Anisotropic two-photon Rabi model with a Stark term and a Kerr term: lowest level of a sector

A doublet (σz = ±1, σ₊ = σ₋† = |↑⟩⟨↓|) couples to an untruncated oscillator a. In units of a's quantum,
H = a†a + σz + 0.25σz a†a + 0.25a†²a² + 0.1(a²σ₊ + a†²σ₋) + 0.3(a†²σ₊ + a²σ₋).
Enclose the lowest energy E among the states that H connects to |0,↑⟩ (no quanta).

Bounds are rounded outwards (lower ones down, upper ones up). Gaps, misses and percentage errors come from the printed numbers.

a²σ₋ annihilates |0,↑⟩, and a†²σ₋ and a†²σ₊ alternately generate |0,↑⟩, |2,↓⟩, |4,↑⟩, |6,↓⟩, |8,↑⟩, …. In this chain d(n) = ⟨n|H|n⟩ and β(n) = ⟨n−1|H|n⟩², counting sites from 0.
|4j,↑⟩: d(2j) = 4j + 1 + 0.25(4j) + 0.25(4j)(4j−1) = 4j² + 4j + 1, β(2j) = 0.09(4j)(4j−1).
|4j+2,↓⟩: d(2j+1) = (4j+2) − 1 − 0.25(4j+2) + 0.25(4j+2)(4j+1) = 4j² + 6j + 1, β(2j+1) = 0.01(4j+2)(4j+1).
Thus d = 1, 1, 9, 11, 25, 29, 49, 55, … and β = 0, 0.02, 1.08, 0.3, 5.04, 0.9, 11.88, 1.82, ….

For any weight q > 0, a link can lower the energy by at most qψ(n)² + (β/q)ψ(n−1)², by a completed square. So H ≥ diag R, with R(n) = d(n) − q(n) − β(n+1)/q(n+1) and q(0) = 0. The weights q(2j) = 1.6(4j) and q(2j+1) = 0.04(4j+2) give
R(2j) = 4j² + 4j + 1 − 1.6(4j) − 0.25(4j+1) = 4j² − 3.4j + 0.75,
R(2j+1) = 4j² + 6j + 1 − 0.04(4j+2) − 0.05625(4j+3) = 4j² + 5.615j + 0.75125.
So R = 0.75, 0.75125, 1.35, 10.36625, 9.95, … and E ≥ R(0) = 0.75.

Now keep sites 0 to 3 exact. For the tail, q(2j) = 1.6(4j) and q(2j+1) = 1.6(4j+2) give
R(2j) = 4j² + 4j + 1 − 1.6(4j) − 0.00625(4j+1) = 4j² − 2.425j + 0.99375,
R(2j+1) = 4j² + 6j + 1 − 1.6(4j+2) − 0.05625(4j+3) = 4j² − 0.625j − 2.36875.
Beyond site 3, R(n) ≥ R(4) = 12.14375 ≥ x = 0.7779, so there the pivots of H − x, eliminated inwards by p(n) = d(n) − x − β(n+1)/p(n+1), are at least q(n). From q(4) = 12.8, rounding down:
p(3): 10.2221 − 5.04/12.8 → 9.8283
p(2): 8.2221 − 0.3/9.8283 → 8.1915
p(1): 0.2221 − 1.08/8.1915 → 0.0902
p(0): 0.2221 − 0.02/0.0902 → 0.0003
All are positive, so E ≥ 0.7779. The state ψ = (64, −100, 13, −1) has Σψ² = 14266 and Σdψ² = 4096 + 10000 + 1521 + 11 = 15628, and the links subtract 2(6400√0.02 + 1300√1.08 + 13√0.3) ≥ 4526.4, so ⟨H⟩ ≤ (15628 − 4526.4)/14266 ≤ 0.7782.

The coupling lowers the level by S = d(0) − E ≈ 0.222. Each row is a separate certificate, whose pivots keep more digits than the worked ones.
last site kept | lower (pivots) | upper (chain cut there) | gap/S | time
1 | 0.75 | 0.86 | 0.50 | 3 ms
2 | 0.77803 | 0.77840 | 0.0017 | 3 ms
3 | 0.778046 | 0.778060 | 6.3e-5 | 4 ms
4 | 0.778052473 | 0.778052491 | 8.1e-8 | 5 ms

The bound 0.75 misses by 13% of S, of which 29% is ⟨R⟩ − R(0) and 71% the dropped squares. Uncertified, ⟨a†a⟩ ≈ 1.45 and ⟨σz⟩ ≈ −0.406.

Site 0 has the same d as a neighbour, so nondegenerate perturbation theory about it doesn't exist. Without the even links (rotating-wave approximation) the lowest level is in the pair |0,↑⟩, |2,↓⟩, at 1 − √(0² + 0.02) ≈ 0.8586, which is too high by 36% of S.

With the couplings scaled by λ, new round weights, and the miss and S taken from each row's upper bound:
λ | bound from the least R | E | its miss/S
0.25 | 0.9500 | [0.9601, 0.9602] | 26%
0.5 | 0.9000 | [0.9106, 0.9107] | 12%
1.5 | 0.495 | [0.596, 0.597] | 25%
2 | 0.125 | [0.366, 0.367] | 38%
3 | −0.750 | [−0.233, −0.232] | 42%